Band bottom of a hexagonal array of quantum dots with space group P3̄

A particle in the infinite continuum has H = −∇²/(4π²) + V. The cell is spanned by two unit vectors 120° apart and a perpendicular one of length 0.8. With centres in fractional coordinates, V = −0.8 in balls of radius 0.14 centred at (0.05, 0.4, 0.8), (0.35, 0.95, 0.8), (0.4, 0.35, 0.2), (0.6, 0.65, 0.8), (0.65, 0.05, 0.2) and (0.95, 0.6, 0.2); and V = 0 elsewhere. Bound its least energy E₀.

Bounds are rounded outwards (lower ones down, upper ones up), and each term in a sum's upper bound is rounded up. Percentage widths come from the printed numbers.

The balls fill f = 6×(4π/3)×0.14³/(0.8×√3/2) ≈ 0.09954131 of the cell. So ⟨V⟩ ≈ −0.07963305, its variance is σ² ≈ 0.057365, and −0.8 ≤ E₀ ≤ −0.07963. Wave vectors are listed in the reciprocal basis, so exp(2πi G·r) is periodic for integers G = (h, j, l), and |G|² = (4/3)[h² + hj + j² + 1.171875l²]. The ground state is periodic, and every wave but the constant has kinetic energy t = |G|² ≥ 4/3. Temple's bound is ⟨V⟩ − σ²/(4/3 − 0.8 − ⟨V⟩) ≥ −0.1733. Capping all those t at 4/3 lowers H to 4/3 + V minus 4/3 times the projector on the constant. So E is a lower bound if 4/3 + V − E is positive, with harmonic mean at least 4/3. At E = −0.15439 that mean is 1/(0.09954131/(4/3 − 0.64561) + 0.90045869/(4/3 + 0.15439)) ≈ 1.333334.

The Fourier coefficients are V(G) = V f F S, where F = 3(sin x − x cos x)/x³ at x = 2π|G| × radius, and S is the mean of exp(−2πi G·r) over the centres. Let w sum |V(G)|² over a set of equivalent G, so that by Parseval the w total σ². Off the constant, H ≥ t − 0.8, so by the Schur complement any E below 8/15 with Σ w/(t − 0.8 − E) ≤ ⟨V⟩ − E is a lower bound. Try E = −0.09318, with F and w calculated from unrounded values:

G | count | t | x | F | S | w | w/(t − 0.70682) ≤
(1, 0, 0) | 6 | 4/3 | 1.02 | 0.901 | −0.149 | 0.0006812 | 0.001088
(0, 0, 1) | 2 | 1.5625 | 1.10 | 0.884 | 0.309 | 0.000947 | 0.001107
(1, 0, 1) | 6 | 139/48 | 1.50 | 0.793 | 0.122 | 0.000357 | 0.000164
(0, 1, 1) | 6 | 139/48 | 1.50 | 0.793 | −0.214 | 0.001096 | 0.000501
(1, 1, 0) | 6 | 4 | 1.76 | 0.723 | −0.420 | 0.003507 | 0.001065
(2, 0, 0) | 6 | 16/3 | 2.03 | 0.644 | 0.270 | 0.001147 | 0.000248
(2, −1, 1) | 6 | 5.5625 | 2.07 | 0.631 | −0.846 | 0.01084 | 0.002233
(1, 1, 1) | 6 | 5.5625 | 2.07 | 0.631 | 0.587 | 0.005210 | 0.001073

The remaining 0.03358, or 59% of σ², has t ≥ 6.25 and adds at most 0.006058. The total, 0.013537, is under ⟨V⟩ − E ≥ 0.013546, so E₀ ≥ −0.09318, which beats −0.15439.

In real space, cut out a ball of radius 0.207 around each dot, with a free (Neumann) wall, which can only lower the energy. These don't overlap, and H ≥ 0 between them. At E = −0.25634 the radial solution sin(qr)/r has q ≈ 4.6328, no node, and u′/u ≈ −1.0309 at r = 0.14. The outer solution, with decay rate 3.1812 and no slope at the wall, has the lower value −1.0311 there. Joined, they make a positive u with Hu ≥ Eu, so E₀ ≥ −0.25634, which is no better than −0.09318.

Now keep all waves below t = Λ, and write [g] for a function's matrix in them. Schur's bound subtracts ([V²] − [V]²)/(Λ − 0.8 − E) from [V]. Capping the kinetic energy at Λ replaces [V] by [1/(Λ + V − E)]⁻¹ − Λ + E, since a positive g is at least [1/g]⁻¹. Either way, E is a lower bound if t plus that matrix has no eigenvalue below E.

waves | Λ | Ritz (upper) | Schur | capped | width/(⟨V⟩ − E₀) | time
1 | 4/3 | −0.079 | −0.163 | −0.155 | 904% | 2 ms
21 | 4 | −0.081 | −0.099 | −0.098 | 202% | 3 ms
47 | 6.90 | −0.0860 | −0.0919 | −0.0915 | 65% | 5 ms
149 | 14.1 | −0.0876 | −0.0892 | −0.0892 | 19% | 23 ms
393 | 26.9 | −0.08796 | −0.08854 | −0.08853 | 6.8% | 0.2 s
977 | 148/3 | −0.08804 | −0.08829 | −0.08829 | 3.0% | 1.9 s

So −0.08829 ≤ E₀ ≤ −0.08804. The table's percentages take ⟨V⟩ − E₀ as 0.00840695. From 149 waves on, the width falls about as Λ^−1.5. The Ritz state has kinetic energy 0.0092, and 12% of its weight in the balls, which fill 10%.

Second-order perturbation theory has Σw/t ≈ 0.000511 + 0.000606 + 0.000123 + 0.000378 + 0.000877 + 0.000215 + 0.001949 + 0.000937, plus at most 0.005373. Its energy, in [−0.09061, −0.08522], isn't placed on either side of E₀ by these bounds.

At other strengths:

V scaled by | ⟨V⟩ | capped, one wave | E₀ from 393 waves
−1 | 0.07963 | 0.05098 | [0.07215, 0.07260]
0.25 | −0.01991 | −0.02296 | [−0.020429, −0.020395]
1 | −0.07963 | −0.15439 | [−0.08853, −0.08796]
4 | −0.31853 | −2.07168 | [−0.508, −0.493]